Barta's bound for the XXZ model on a 10-site fragment of the honeycomb lattice

For 10 spins 1/2, H = Σ (SᵢˣSⱼˣ + SᵢʸSⱼʸ + 0.5 SᵢᶻSⱼᶻ) over 9 bonds: 1–3, 2–3, 3–4, 4–5, 5–6, 6–7, 7–8, 8–9, 8–10. Bound the lowest energy E with total Sᶻ = 0, and the step from E to the lowest energy with Sᶻ = 1.

Bounds are rounded outwards (lower ones down, upper ones up) unless marked “about”, and the stars' minima are rounded down. Errors and the step's range come from the printed bounds.

Rotating the sublattice {1,2,4,6,8} by π about z (Marshall) makes every exchange element −1/2, so E ≥ min Hψ/ψ for any ψ > 0 on the 252 configurations with 5 spins down. If a counts antiparallel bonds, ψ = 1 has Hψ/ψ = 1.125 − 0.75a. As a is at most 9 and averages 9×2×5×5/(10×9) = 5, −5.625 ≤ E ≤ −2.625.

Take ψ = tᵃ with t = 1.36. Exchanging an antiparallel bond's spins adds −½t^(the change in a) to the diagonal energy. The worst configuration at each a:
a | configurations | down spins of the worst | Hψ/ψ
9 | 2 | {1,2,4,6,8} | −1.125 − ½(7t⁻² + 2t⁻³) ≥ −3.415
7 | 40 | {1,2,5,7,8} | −0.625 − ½(6 + t⁻²) ≥ −3.896
6 | 56 | {1,4,5,7,8} | −0.375 − ½(t + 5) ≥ −3.555
5 | 60 | {1,3,4,7,8} | −0.125 − ½(3t² + 2) ≥ −3.900
4 | 56 | {1,3,4,6,7} | 0.125 − ½(t³ + t² + 2) ≥ −3.058
3 | 28 | {1,2,3,6,7} | 0.375 − ½(2t³ + t²) ≥ −3.066
2 | 8 | {1,3,4,5,6} | 0.625 − ½(2t²) ≥ −1.225
1 | 2 | {1…5} | 0.875 − ½(t²) ≥ −0.050
So E ≥ −3.900. Raising t worsens the row a = 5, and lowering it a = 7. Numerically, those values of a hold 18% and 51% of the true state's weight.

For comparison, a star of d bonds with Sᶻ = m has its lowest level at −Δ/4 − ½√((d+1)²/4 + (Δ² − 1)m²) if |m| ≤ (d − 1)/2, where Δ = 0.5 is the zz coupling. Its polarized states, at Δd/4, lie higher. H is the sum of the stars of 1, 2 and 3 bonds around {1,2,4,6,8}, with the minima −0.125 − 2/4, −0.125 − ½√(1.5² − 0.75×0.5²) and −0.125 − 4/4, so E ≥ −2×0.625 − 2×0.844 − 1.125 = −4.063.

The eigenvector certifies −3.30500 ≤ E ≤ −3.30499. Barta's and Rayleigh's bounds, each optimized, with parameters counted after symmetry and errors relative to that upper end:
  tᵃ (1 parameter): −3.896 (18%) and −3.219 (2.6%)
  a factor per bond (4 parameters): −3.506 (6.1%) and −3.242 (1.9%)
  + pairs at distance 2 (8 parameters): −3.454 (4.5%) and −3.286 (0.57%)
  + all pairs (13 parameters): −3.348 (1.3%) and −3.3001 (0.15%)
Rayleigh's best t is about 1.475, and at its unrounded value Barta's bound is about −4.4.

With 4 spins down, such functions give [−3.323, −3.2701]. So by them alone the step lies between −3.323 + 3.3001 = −0.0229 and −3.2701 + 3.348 = 0.0779, which doesn't even show its sign. That sector's eigenvector certifies [−3.27115, −3.27114], and the two eigenvectors narrow the difference to [0.03384, 0.03386].